Raising a lower bound a few operators at a time: the π electrons of thionitrous acid with its N–O bond stretched to 1.70 Å

Thionitrous acid (HNOS, SMILES SN=O), with its N–O bond stretched from 1.20 to 1.70 Å. Bond lengths in Å: S–N 1.68. We keep 4 electrons in 3 atom-centred combinations of RHF/6-31G orbitals, and freeze the other 28. They are 1 = p(S), 2 = p(N), 3 = p(O).

Let a_p and b_p remove an up and a down electron from orbital p, and E_pq = a_p†a_q + b_p†b_q. Then H = Σ h_pq E_pq + ½ Σ (pq|rs) (E_pq E_rs − δ_qr E_ps) is defined by these rounded integrals, with h_pq = h_qp and (pq|rs) = (qp|rs) = (rs|pq). Any others are set to zero. That can drop small repulsion integrals. With that and the rounding, this H is only a model of the active space. Energies are in millihartree.
h11 = −1262, h22 = −1246, h33 = −1577, h12 = −91, h13 = 1, h23 = −46
(11|11) = 485, (11|22) = 277, (11|33) = 172, (22|22) = 735, (22|33) = 290, (33|33) = 779
(12|12) = 3, (23|23) = 2
(11|12) = −3, (22|12) = −12, (22|13) = 2, (22|23) = −12, (33|23) = −9

E₀ is the lowest energy of this finite-basis H for N↑ = 2 up and N↓ = 2 down electrons. Write u_p = a_p†a_p and d_p = b_p†b_p for the occupations. ⟨H⟩ is linear in the moments, the expectation values of normal-ordered products, which make up the reduced density matrices (RDMs). As H is real, we can take the state to be real, so that a product and its adjoint have the same moment. We also average every state over exchanging up and down, so that ⟨d1⟩ = ⟨u1⟩ and so on. Minimizing ⟨H⟩ over all values of the moments that meet a chosen set of necessary conditions is a semidefinite program, and gives a lower bound (the variational 2-RDM method, or bootstrap).

The N-representability conditions that we impose are:
- Sum rules: ⟨(N↑ − 2)X⟩ = ⟨(N↓ − 2)X⟩ = 0, where X is 1, a_p†a_q or b_p†b_q.
- Products of occupations have the moments of some probability distribution over determinants. Any other moment has the box bounds ±0.5.
- The square O†O has ⟨O†O⟩ ≥ 0 for every real combination O of the operators in a chosen basis, so that their moment matrix ⟨A†B⟩ is positive semidefinite. It has a block for each way of changing N↑ and N↓, up to exchanging them: a†a (with b†b and 1), a†b, aa, ba, a†a†, a†b†, a and a†. Complete blocks give the P (pair), Q (hole pair) and G (particle–hole) conditions. With only two holes, Q alone would already be exact.

This H is small enough to diagonalize, so we do that first. To make a trial state, we take the main kets of the exact lowest state, and optimize and round their amplitudes. This trial state, which we don't normalize, gives an upper bound. In its kets, pq creates the singlet pair a_p†b_q† + a_q†b_p†, and pp creates a_p†b_p†.
ψ = 200|11 33⟩ + 120|12 33⟩ + 72|11 23⟩ − 27|13 22⟩ + 27|22 33⟩ + 7|11 22⟩
Its energy is U ≈ −3877.957. The orbitals hold 1.61, 0.54 and 1.85 electrons. By the gap we mean U minus the lower bound, and by a gain or loss a rise or fall of the lower bound. We also solve with complete blocks beforehand, and use that bound and E₀ to judge our progress and decide when to stop.

We start with an empty basis. The bound is then −4092.0.

At each step we look for single operators or small groups that would rule out the current minimizer, and shortlist them, mainly by cheap estimates that use ψ. We try each candidate by solving again, and keep the one that raises the bound most per operator. Those that we show or work through are picked afterwards: the winner, and a sample that favours large gains and violations. Choices are made before rounding, and ties or very near ties are broken arbitrarily. Gains, losses and computed bounds follow from the rounded gaps, so a very small gain or loss shows as zero. Moments, matrix entries, weights and other diagnostics are each rounded from unrounded values, so they can disagree in the last digits, or show as zero when small. Numbers are computed in floating point unless they are called proved. Proved bounds are rounded outwards, and the windows between them come from the printed numbers. By the minimizer we mean the optimal moments, taken near their analytic centre if they aren't unique.

The dual solution is a certificate: it writes ⟨H⟩ as the bound plus nonnegative terms, such as weighted squares. A term's slack is its value in ψ, so the slacks add up to the gap and show where the bound, or ψ, falls short. In a tight certificate, an operator's square can therefore have a large weight only if the operator nearly annihilates ψ. A certificate's split into squares isn't unique, so squares that we quote in different places can come from different splits. In tables, O combines the new operators, and perhaps some already in the basis, so that its square has a negative average at the minimizer.

Step 1. The gap is 214.0. We try 22 candidates, and show 9.
Terms with most slack, taking at most one from each block: 182(0.5 − ⟨a1†a2⟩) has 26; 182(0.5 − ⟨u3a1†a2⟩) has 26; 92(0.5 − ⟨a2†a3⟩) has 25.
The off-diagonal moments that lower the minimizer's energy most, relative to ψ, are ⟨a1†a2⟩ = 0.5 (0.36 in ψ; coefficient −364 in ⟨H⟩, counting every term with this moment), ⟨a2†a3⟩ = 0.5 (0.22 in ψ; coefficient −184 in ⟨H⟩) and ⟨d2a2†a3⟩ = 0.5 (0.05 in ψ; coefficient −48 in ⟨H⟩).
add | O | ⟨O†O⟩ | in ψ | gain
u1, a1†a2 | a1†a2 − 0.4 u1 | −0.24 | 0.037 | 37.2
a2†a1, a3†a1 | a3†a1 + 0.4 a2†a1 | −0.24 | 0.012 | 36.7
a1†b2, a1†b3 | a1†b2 − a1†b3 | −1.0 | 0.12 | 18.0
a2a1, a3a1 | a2a1 − 0.4 a3a1 | −0.24 | 0.012 | 36.7
a3a1, a3a2 | a3a2 − 0.4 a3a1 | −0.24 | 0.025 | 37.2
b2a1, b1a2, b2a2 | b2a1 + b1a2 − b2a2 | −3.0 | 0.63 | 27.0
a1†b2†, a1†b3† | a1†b2† + a1†b3† | −1.0 | 0.11 | 18.0
a2†b1†, a3†b1† | a2†b1† + a3†b1† | −1.0 | 0.11 | 18.0
a2†, a3† | a3† + 0.4 a2† | −0.24 | 0.012 | 36.7
We keep u1 and a1†a2. The operator u1 − 2 a1†a2 takes an electron from the antibonding combination of p(S) and p(N), φ1 − 2φ2 (where φ_p is orbital p), which holds only 0.09 up electrons. So its square averages to only 0.15 in ψ, against 0.81 for u1 alone. The new certificate has u1 in the square of a1†a2 − 0.8 u1, with weight 229, and its cross terms with u1 supply all of the coefficient −364 of ⟨a1†a2⟩ in ⟨H⟩.

Step 2. The gap is 176.8. We try 22 candidates.
As a check, we then solve for each operator not yet in block a†a, with these gains: the constant → 0.0; a1†a3 → 5.9; a2†a1 → 0.0; u2 → 0.0; a2†a3 → 47.5; a3†a1 → 0.0; a3†a2 → 47.9; u3 → 0.0; d1 → 3.6; b1†b2 → 5.4; b1†b3 → 0.0; b2†b1 → 5.3; d2 → 4.8; b2†b3 → 0.0; b3†b1 → 0.0; b3†b2 → 0.0; d3 → 6.1.
The best of these is also the best of our candidates. We keep a3†a2, which moves an electron from p(N) to p(O). To see why a3†a2 and u1 go together, note that a3†a2|11 23⟩ = u1|11 33⟩. These kets have amplitudes 72 and 200 in ψ, so they cancel in a3†a2 − 0.36 u1. Its square averages to 0.017 in ψ, against 0.073 for a3†a2 alone. The new certificate has a3†a2 in the square of a3†a2 − 0.55 u1 − 0.04 a1†a2, with weight 168.

Step 3. The gap is 128.9. We try 23 candidates, and show 10.
Terms with most slack: the square of a1†a2 − 0.96 u1 + 0.64 a3†a2 with weight 172 has 26; 48(0.5 − ⟨d2a2†a3⟩) has 22.
(a) The minimizer has ⟨a1†b1†b2a2⟩ = −0.5 (0.07 in ψ; coefficient 6 in ⟨H⟩), ⟨u1⟩ = 0.74, ⟨u2⟩ = 0.5, ⟨u1u2⟩ = 0.24, ⟨a1†a2⟩ = 0.44 and ⟨d1a1†a2⟩ = 0.5. For O = a1†a2 + 0.9 b2†b1 − 0.7 u1,
⟨O†O⟩ = [⟨u2⟩ − ⟨u1u2⟩] + 0.81[⟨u1⟩ − ⟨u1u2⟩] + 0.49⟨u1⟩ + 1.8⟨a1†b1†b2a2⟩ − 1.4⟨a1†a2⟩ − 1.26⟨d1a1†a2⟩ = 0.26 + 0.41 + 0.36 − 0.90 − 0.62 − 0.63 = −1.12, against 0.40 in ψ.
Adding b2†b1 would constrain ⟨a1†b1†b2a2⟩ and ⟨d1a1†a2⟩, whose box-bound terms have slack 3 + 2 = 5. It gains 4.8.
(b) The minimizer has ⟨d2a1†a2⟩ = 0.5 (0.06 in ψ; coefficient −48 in ⟨H⟩), ⟨u1d2⟩ = 0.5 (0.25 in ψ) and ⟨u2d2⟩ = 0. For O = a1†b2 + 0.6 a2†b2,
⟨O†O⟩ = [⟨u2⟩ − ⟨u1d2⟩] + 0.36[⟨u2⟩ − ⟨u2d2⟩] − 1.2⟨d2a1†a2⟩ = 0.00 + 0.18 − 0.60 = −0.42, against 0.028 in ψ.
Adding a1†b2 and a2†b2 would constrain ⟨d2a1†a2⟩, whose box-bound term has slack 21. They gain 23.5.
(c) The minimizer has ⟨d1a2†a3⟩ = −0.15 (0.18 in ψ; coefficient 0 in ⟨H⟩), ⟨a2†a3⟩ = 0.42 (0.22 in ψ; coefficient −184 in ⟨H⟩), ⟨u1d3⟩ = 0.5 (0.74 in ψ) and ⟨u3⟩ = 0.76. For O = a1†b3† + 0.8 a1†b2†,
⟨O†O⟩ = [1 − ⟨u1⟩ − ⟨u3⟩ + ⟨u1d3⟩] + 0.64[1 − ⟨u1⟩ − ⟨u2⟩ + ⟨u1d2⟩] + 1.6[⟨d1a2†a3⟩ − ⟨a2†a3⟩] = 0.00 + 0.17 − 0.91 = −0.74, against 0.058 in ψ.
Adding a1†b2† and a1†b3† gains 20.0.
Gains from other candidates: a1†a3 → 28.4; a2†a3 → 28.4; b1†b2 → 5.3; d2 → 19.3; a2†b2 and a3†b2 → 23.5; b1a2 and b2a2 → 23.1; a2†b1† and a3†b1† → 20.0.
We keep a1†a3, which moves an electron from p(O) to p(S). The new certificate has a1†a3 in the square of a1†a2 − 0.97 u1 + 0.61 a3†a2 − 0.57 a1†a3, with weight 188.

Step 4. The gap is 100.5. We try 22 candidates, and show 8.
Off the diagonal, the energy is lowered most by ⟨a1†a2⟩ = 0.42 (0.36 in ψ; coefficient −364 in ⟨H⟩), ⟨d2a2†a3⟩ = 0.5 (0.05 in ψ; coefficient −48 in ⟨H⟩) and ⟨d2a1†a2⟩ = 0.5 (0.06 in ψ; coefficient −48 in ⟨H⟩).
The minimizer has ⟨d2a1†a2⟩ = 0.5 (0.06 in ψ; coefficient −48 in ⟨H⟩), ⟨u1d2⟩ = 0.41 and ⟨u2d2⟩ = 0. For O = b2a2 − 0.7 b1a2,
⟨O†O⟩ = ⟨u2d2⟩ + 0.49⟨u1d2⟩ − 1.4⟨d2a1†a2⟩ = 0.00 + 0.20 − 0.70 = −0.50, against 0.061 in ψ.
Adding b1a2 and b2a2 would constrain ⟨d2a1†a2⟩, whose box-bound term has slack 21. They gain 23.4.
Other candidates:
add | O | ⟨O†O⟩ | in ψ | gain
d1 | a3†a2 − 0.8 a1†a2 + 0.8 d1 | −1.0 | 0.41 | 21.5
b1†b2 | a1†a2 + b1†b2 − 0.7 u1 | −1.3 | 0.19 | 5.1
b2†b1, d2 | a1†a2 − 0.9 d2 + 0.8 b2†b1 | −1.3 | 0.36 | 28.2
d2 | a3†a2 − d2 − 0.7 a1†a3 | −1.0 | 0.33 | 23.1
b3†b2 | a3†a2 + b3†b2 | −0.79 | 0.27 | 6.1
a1†b2, a2†b2 | a1†b2 + 0.7 a2†b2 | −0.50 | 0.047 | 23.7
a2†b1†, a3†b1† | a3†b1† + 0.8 a2†b1† | −1.0 | 0.06 | 26.9
We keep d2, which counts the down electrons in p(N). The new certificate has d2 in the square of d2 − 0.97 a1†a2 − 0.97 a3†a2 + 0.32 u1 + …, with weight 25, and its cross terms with d2 supply all of the coefficient −48 of ⟨d2a2†a3⟩ in ⟨H⟩.

Step 5. The gap is 77.4. We try 22 candidates, and show 9.
Terms with most slack: the square of u1 − 0.96 a1†a2 + 0.55 a1†a3 − 0.5 a3†a2 + … with weight 193 has 31; 36(0.5 − ⟨d3a2†a3⟩) has 10; 693⟨u1u2d2d3⟩ has 6.
(a) The minimizer has ⟨d2a1†a2⟩ = 0.43 (0.06 in ψ; coefficient −48 in ⟨H⟩), ⟨u1d2⟩ = 0.5 (0.25 in ψ), ⟨u2⟩ = 0.5 and ⟨u2d2⟩ = 0. For O = a1†b2 + 0.6 a2†b2,
⟨O†O⟩ = [⟨u2⟩ − ⟨u1d2⟩] + 0.36[⟨u2⟩ − ⟨u2d2⟩] − 1.2⟨d2a1†a2⟩ = 0.00 + 0.18 − 0.52 = −0.34, against 0.028 in ψ.
Adding a1†b2 and a2†b2 gains 33.5.
(b) The minimizer has ⟨a1†b1†b2a2⟩ = −0.5 (0.07 in ψ; coefficient 6 in ⟨H⟩), ⟨u1⟩ = 0.62, ⟨u1u2⟩ = 0.12, ⟨a1†a2⟩ = 0.44 and ⟨d1a1†a2⟩ = 0.5. For O = a1†a2 + b2†b1 − 0.8 u1,
⟨O†O⟩ = [⟨u2⟩ − ⟨u1u2⟩] + [⟨u1⟩ − ⟨u1u2⟩] + 0.64⟨u1⟩ + 2⟨a1†b1†b2a2⟩ − 1.6⟨a1†a2⟩ − 1.6⟨d1a1†a2⟩ = 0.38 + 0.50 + 0.40 − 1.00 − 0.70 − 0.80 = −1.22, against 0.49 in ψ.
Adding b2†b1 gains 5.1.
(c) The minimizer has ⟨d1a2†a3⟩ = −0.26 (0.18 in ψ; coefficient 0 in ⟨H⟩), ⟨u1d3⟩ = 0.5 (0.74 in ψ), ⟨u3⟩ = 0.88 and ⟨a2†a3⟩ = 0.24. For O = a3†b1† + 0.7 a2†b1†,
⟨O†O⟩ = [1 − ⟨u1⟩ − ⟨u3⟩ + ⟨u1d3⟩] + 0.49[1 − ⟨u1⟩ − ⟨u2⟩ + ⟨u1d2⟩] + 1.4[⟨d1a2†a3⟩ − ⟨a2†a3⟩] = 0.00 + 0.19 − 0.70 = −0.51, against 0.040 in ψ.
Adding a2†b1† and a3†b1† gains 17.7.
Gains from other candidates: a2†a1, d1 and b1†b2 → 28.6; d1 → 11.4; b1†b2 → 6.5; b2†b3 → 9.6; b2a1 and b2a2 → 28.1; a1†b2† and a1†b3† → 17.7.
We keep a1†b2 and a2†b2. Note that a1†b2|22 33⟩ = −a2†b2|12 33⟩. These kets have amplitudes 27 and 120 in ψ, so they cancel in a1†b2 + 0.23 a2†b2. Its square averages to 0.0013 in ψ, against 0.018 for a1†b2 alone. The new certificate has a2†b2 in the square of a1†b2 + 0.17 a2†b2, with weight 588.

Step 6. The gap is 43.9. We try 25 candidates, and show 9.
(a) The minimizer has ⟨d2a1†a3⟩ = −0.16 (−0.01 in ψ; coefficient 8 in ⟨H⟩), ⟨u2d3⟩ = 0.45 (0.26 in ψ), ⟨u1d2⟩ = 0.44 (0.25 in ψ) and ⟨u2⟩ = 0.45. For O = a1†b2 − a3†b2,
⟨O†O⟩ = [⟨u2⟩ − ⟨u1d2⟩] + [⟨u2⟩ − ⟨u2d3⟩] + 2⟨d2a1†a3⟩ = 0.01 + 0.00 − 0.32 = −0.31, against 0.005 in ψ.
Adding a3†b2 gains 14.6.
(b) The minimizer has ⟨d1a2†a3⟩ = −0.01 (0.18 in ψ; coefficient 0 in ⟨H⟩), ⟨a2†a3⟩ = 0.37 (0.22 in ψ; coefficient −184 in ⟨H⟩), ⟨u1d3⟩ = 0.55 (0.74 in ψ), ⟨u1⟩ = 0.79 and ⟨u3⟩ = 0.76. For O = a3†b1† + 0.8 a2†b1†,
⟨O†O⟩ = [1 − ⟨u1⟩ − ⟨u3⟩ + ⟨u1d3⟩] + 0.64[1 − ⟨u1⟩ − ⟨u2⟩ + ⟨u1d2⟩] + 1.6[⟨d1a2†a3⟩ − ⟨a2†a3⟩] = 0.00 + 0.13 − 0.61 = −0.48, against 0.058 in ψ.
Adding a2†b1† and a3†b1† gains 10.2.
Gains from other candidates: a3†a1 → 2.1; d1 → 6.8; b1†b2 → 6.8; b1†b3 → 0.0; b2†b1 → 3.9; b3†b2 → 1.5; a3†b3 → 0.6.
We keep a3†b2, which moves an electron from p(N) to p(O) and flips its spin. Note that a3†b2|13 22⟩ = a2†b2|12 33⟩. These kets have amplitudes −27 and 120 in ψ, so they cancel in a3†b2 + 0.23 a2†b2. Its square averages to 0.0011 in ψ, against 0.010 for a3†b2 alone. The new certificate has a3†b2 in the square of a3†b2 + 0.24 a2†b2 − 0.16 a1†b2, with weight 222.

Step 7. The gap is 29.27. We try 26 candidates, and show 8.
Slack in each block or other part of the certificate, leaving out any that rounds to zero: box bounds 24.2, determinants 1.9, a†a 2.1, a†b 1.1.
Terms with most slack: 36(0.5 − ⟨d3a2†a3⟩) has 10; 6.0(0.5 + ⟨a1†b2†b1a2⟩) has 4.1; 6.0(0.5 + ⟨a1†b1†b2a2⟩) has 3.4.
(a) The minimizer has ⟨d1a2†a3⟩ = −0.13 (0.18 in ψ; coefficient 0 in ⟨H⟩), ⟨d1a1†a2⟩ = 0.5 (0.32 in ψ; coefficient −12 in ⟨H⟩), ⟨u1⟩ = 0.78, ⟨u2⟩ = 0.29, ⟨u1u2⟩ = 0.07, ⟨u2u3⟩ = 0.22 and ⟨u2a1†a3⟩ = −0.12. For O = a1†a2 − 0.8 a3†a2 − 0.6 d1,
⟨O†O⟩ = [⟨u2⟩ − ⟨u1u2⟩] + 0.64[⟨u2⟩ − ⟨u2u3⟩] + 0.36⟨u1⟩ + 1.6⟨u2a1†a3⟩ − 1.2⟨d1a1†a2⟩ + 0.96⟨d1a2†a3⟩ = 0.22 + 0.04 + 0.28 − 0.19 − 0.60 − 0.12 = −0.37, against 0.14 in ψ.
Adding d1 would constrain ⟨d1a1†a2⟩, whose box-bound term has slack 2.2. It gains 11.42.
(b) The minimizer has ⟨d3a2†a3⟩ = 0.5 (0.22 in ψ; coefficient −36 in ⟨H⟩) and ⟨u3⟩ = 0.93. For O = a3†a2 − 0.5 d3,
⟨O†O⟩ = [⟨u2⟩ − ⟨u2u3⟩] + 0.25⟨u3⟩ − ⟨d3a2†a3⟩ = 0.07 + 0.23 − 0.50 = −0.20, against 0.088 in ψ.
Adding d3 would constrain ⟨d3a2†a3⟩, whose box-bound term has slack 10.2. It gains 11.55.
Gains from other candidates: b3†b1 → 0.00; b3†b2 → 1.79; a1†b1 and a2†b1 → 9.61; a3†b1 → 1.95; a3†b3 → 9.44; a3†b2† and a3†b3† → 9.62.
We keep d3, which counts the down electrons in p(O).

Step 8. The gap is 17.72. We try 24 candidates, and show 6.
Terms with most slack: 6.0(0.5 + ⟨a1†b2†b1a2⟩) has 4.1; 6.0(0.5 + ⟨a1†b1†b2a2⟩) has 3.4.
Off the diagonal, the energy is lowered most by ⟨a1†b2†b1a2⟩ = −0.5 (0.18 in ψ; coefficient 6 in ⟨H⟩), ⟨a2†a3⟩ = 0.243 (0.223 in ψ; coefficient −184 in ⟨H⟩) and ⟨a1†b1†b2a2⟩ = −0.5 (0.07 in ψ; coefficient 6 in ⟨H⟩).
add | O | ⟨O†O⟩ | in ψ | gain
a2†a3 | a3†a2 + 0.9 a1†a3 + 0.6 a2†a3 − 0.4 d3 | −0.080 | 0.061 | 0.30
b1†b2 | a1†a2 + b1†b2 − 0.5 d3 | −1.1 | 0.28 | 3.87
b2†b1 | a1†a2 + 0.7 b2†b1 − 0.5 d3 | −0.55 | 0.29 | 3.10
b3†b2 | a3†a2 + b3†b2 | −0.82 | 0.27 | 2.25
a2†b1 | a1†b2 − 0.6 a2†b1 | −0.39 | 0.30 | 3.51
a2†b3†, a3†b2† | a2†b3† + a3†b2† | −0.87 | 0.25 | 1.73
We keep b1†b2, which moves an electron from p(N) to p(S).

Step 9. The gap is 13.85. We try 25 candidates, and show 12.
(a) The minimizer has ⟨a2†b3†b2a3⟩ = −0.5 (0.06 in ψ; coefficient 4 in ⟨H⟩), ⟨u2⟩ = 0.30, ⟨u3⟩ = 0.91 and ⟨u2d3⟩ = 0.28. For O = a2†b3† + a3†b2†,
⟨O†O⟩ = 2[1 − ⟨u2⟩ − ⟨u3⟩ + ⟨u2d3⟩] + 2⟨a2†b3†b2a3⟩ = 0.14 − 1.00 = −0.86, against 0.25 in ψ.
Adding a2†b3† and a3†b2† would constrain ⟨a2†b3†b2a3⟩, whose box-bound term has slack 2.3. They gain 1.72.
(b) The minimizer has ⟨a1†b1†b2a2⟩ = −0.5 (0.07 in ψ; coefficient 6 in ⟨H⟩), ⟨u1⟩ = 0.79, ⟨u1u2⟩ = 0.09, ⟨u3a1†a2⟩ = 0.37 and ⟨d3a1†a2⟩ = 0.37. For O = b1†b2 + 0.7 a2†a1 − 0.5 d3,
⟨O†O⟩ = [⟨u2⟩ − ⟨u1u2⟩] + 0.49[⟨u1⟩ − ⟨u1u2⟩] + 0.25⟨u3⟩ + 1.4⟨a1†b1†b2a2⟩ − ⟨u3a1†a2⟩ − 0.7⟨d3a1†a2⟩ = 0.21 + 0.34 + 0.23 − 0.70 − 0.37 − 0.26 = −0.55, against 0.29 in ψ.
Adding a2†a1 would constrain ⟨a1†b1†b2a2⟩, whose box-bound term has slack 3.4. It gains 4.30.
Gains from other candidates: u2 → 0.98; d1 → 0.67; b2†b1 → 3.28; b3†b2 → 2.58; a1†b1 → 0.25; a2†b1 → 3.50; a2†b3 → 2.19; a3†b3 → 1.49; b1a1 and b2a2 → 2.04; a2†b2†, a2†b3† and a3†b2† → 2.25.
We keep a2†a1, which moves an electron from p(S) to p(N).

Steps 10 to 16, showing only what we keep:
step | gap | add | O | ⟨O†O⟩ | in ψ | gain
10 | 9.55 | b2†b3 | a3†a2 + 0.6 b2†b3 | −0.26 | 0.36 | 2.27
11 | 7.28 | b3†b2 | a3†a2 + b3†b2 | −0.82 | 0.27 | 2.54
12 | 4.74 | a1†b3 | a1†b2 − 0.2 a1†b3 + 0.2 a2†b2 | −0.0060 | 0.0021 | 1.36
13 | 3.38 | a1†b1 | a1†b1 + a2†b2 + 0.8 a1†b3 | −0.072 | 0.0074 | 1.39
14 | 1.987 | a1†b2†, a3†b3† | a3†b3† + 0.2 a1†b2† | −0.0050 | 0.0036 | 1.360
15 | 0.627 | a2†b1 | a1†b1 − 0.9 a1†b2 + 0.5 a2†b1 + 0.3 a1†b3 | −0.021 | 0.0055 | 0.209
16 | 0.418 | a2†b3 | a2†b2 − 0.6 a2†b1 + 0.3 a1†b3 − 0.2 a2†b3 | −0.0026 | 0.0017 | 0.207

With 19 operators added, the bound is −3878.168 and the gap is 0.211. We stop here, because little is left to gain in this way.

If a square averages to −v at the minimizer, forcing it up to zero should raise the bound by about kv²/2, where k is its stiffness. A new operator often gains more than that, since it allows other squares too. One extra solve gives the stiffness of every square: 1/k = gᵀ(∇²Φ)⁻¹g, where g is the gradient of that average with respect to the independent moments, and Φ = −μ Σ log det is the interior-point solver's barrier, summed over the blocks and scalar inequalities, at the central path's point with μ = gap/200. These estimates can be a poor guide, so we leave them out at steps where box bounds account for much of the gap.

To judge what completing one block would gain, we can add up kv²/2 over the negative eigenvectors that it would have at the last minimizer:
block | lowest eigenvalue | Σ kv²/2 | gain
a†a | −0.014 | <0.001 | 0.203
a†b | −0.011 | <0.001 | 0.159
aa | 0.0024 | 0 | 0.000
ba | −0.0045 | <0.001 | 0.000
a†a† | 0 | 0 | 0.000
a†b† | −0.015 | <0.001 | 0.210
Completing every block, which gives all of P, Q and G, would leave a gap of 0.001. Adding the T1 and T2 conditions as well, ⟨O†O + OO†⟩ ≥ 0 for every cubic O, would leave 0.001.

To see which of the first 15 choices still matter, we take each out of the final basis in turn:
operators | gain when added | loss if removed now
u1, a1†a2 | 37.2 | 1.948
a3†a2 | 47.9 | 2.305
a1†a3 | 28.4 | 0.464
d2 | 23.1 | 2.79
a1†b2, a2†b2 | 33.5 | 33.5
a3†b2 | 14.6 | 4.99
d3 | 11.55 | 0.161
b1†b2 | 3.87 | 0.220
a2†a1 | 4.30 | 0.364
b2†b3 | 2.27 | 0.046
b3†b2 | 2.54 | 2.617
a1†b3 | 1.36 | 2.193
a1†b1 | 1.39 | 0.334
a1†b2†, a3†b3† | 1.360 | 1.613
a2†b1 | 0.209 | 0.386

Call an orbital full if it holds over 1.5 electrons in ψ, empty if under 0.5, and otherwise half-full. This is what the bound loses when a whole class of operators is taken out of the basis, leaving aside the constant and any linear operators:
takes electrons from | puts them into | operators | loss
full | full | 5 | 65.3
half-full | full | 6 | 110.5
full | half-full | 4 | 7.33
half-full | half-full | 2 | 11.95
– | full, half-full | 1 | 1.613
– | full, full | 1 | 1.613

For a proof in whole numbers, we take the conditions that we chose, and leave out operators or split blocks wherever that loses little. We then search for whole numbers near their sum-of-squares certificate for 40⟨H⟩, by lattice reduction and simulated annealing. Each Gram matrix Z below is given by its lower triangle. It is positive semidefinite, since in Gaussian elimination every pivot is positive, and so Σ Z_AB ⟨A†B⟩ ≥ 0.

b1†b2: 3655
u1: −667 2593
b3†b2: 1183 −2283 2205
a1†a2: −1303 −1768 1187 2182
d2: 1893 −1930 1950 609 2000
a3†a2: −1547 −349 80 975 −398 913
a1†a3: 175 1097 −889 −980 −634 −361 525
d3: −608 −186 41 462 −127 331 −164 139
a2†a1: −293 525 −493 −274 −454 0 201 −8 114
b2†b3: −217 61 −86 54 −127 93 0 34 21 14
Pivots: 3655, 2471, 93, 38, 0.93, 2.2, 0.46, 0.07, 0.08, 0.07

a1†b2: 27350
a3†b2: −2095 7207
a2†b2: 4783 1585 6927
a2†b1: −413 −376 −4114 2830
a2†b3: −63 13 −2074 1465 770
a1†b3: −3273 1070 −339 0 8 490
a1†b1: −1682 −217 −1423 809 392 164 368
Pivots: 27350, 7047, 5550, 19, 1.0, 0.22, 0.18

a3†b3†: 36208
a1†b2†: 1959 106
Pivots: 36208, 0.01

Sum rules: (N↑ − 2)(1216 a1†a2 + 4636 a1†a3 − 1262 a2†a3 − 892 b1†b2 + 328 b1†b3 − 2102 b2†b3)
Subtract the averages of all these from 40⟨H⟩. For example, these coefficients of 40⟨H⟩ split as follows:
⟨a1†a2⟩: −14560 = −3536 (a†a) − 11592 (a†b) + 568 (sum rules)
⟨a2†a3⟩: −7360 = −2132 (a†a) − 10694 (a†b) + 5466 (sum rules)
⟨d1a1†a2⟩: −480 = −1334 (a†a) + 1746 (a†b) − 892 (sum rules)
⟨d2a1†a2⟩: −1920 = 310 (a†a) − 1338 (a†b) − 892 (sum rules)
⟨d2a2†a3⟩: −1920 = −796 (a†a) + 978 (a†b) − 2102 (sum rules)
⟨d3a2†a3⟩: −1440 = 662 (a†a) − 2102 (sum rules)
The part of the remainder that has only occupations is −36314 − 106759⟨u1⟩ − 152013⟨u2⟩ − 55682⟨u3⟩ + 27871⟨u1u2⟩ + 14285⟨u1u3⟩ + 19768⟨u1d1⟩ + 56094⟨u1d2⟩ + 14622⟨u1d3⟩ + 26426⟨u2u3⟩ + 36327⟨u2d2⟩ + 31177⟨u2d3⟩ − 5048⟨u3d3⟩.
Its values on determinants, each averaged with its image under the exchange of up and down, are −155128 on u1u2d1d3, −155128 on u1u3d1d3, −155128 on u1u3d2d3, −155127 on u2u3d2d3, −155125.5 on u1u2d2d3 and −155026 on u1u2d1d2.
Every other moment cancels.
So E₀ ≥ −155128/40. The computed bound was −3878.168, so this shorter proof gives up 0.032.

With the trial state, we have proved −3878.200 ≤ E₀ ≤ −3877.957, a window of 0.243. Our earlier diagonalization gave E₀ ≈ −3877.958, so the lower bound is off by 0.242 and the upper by 0.001.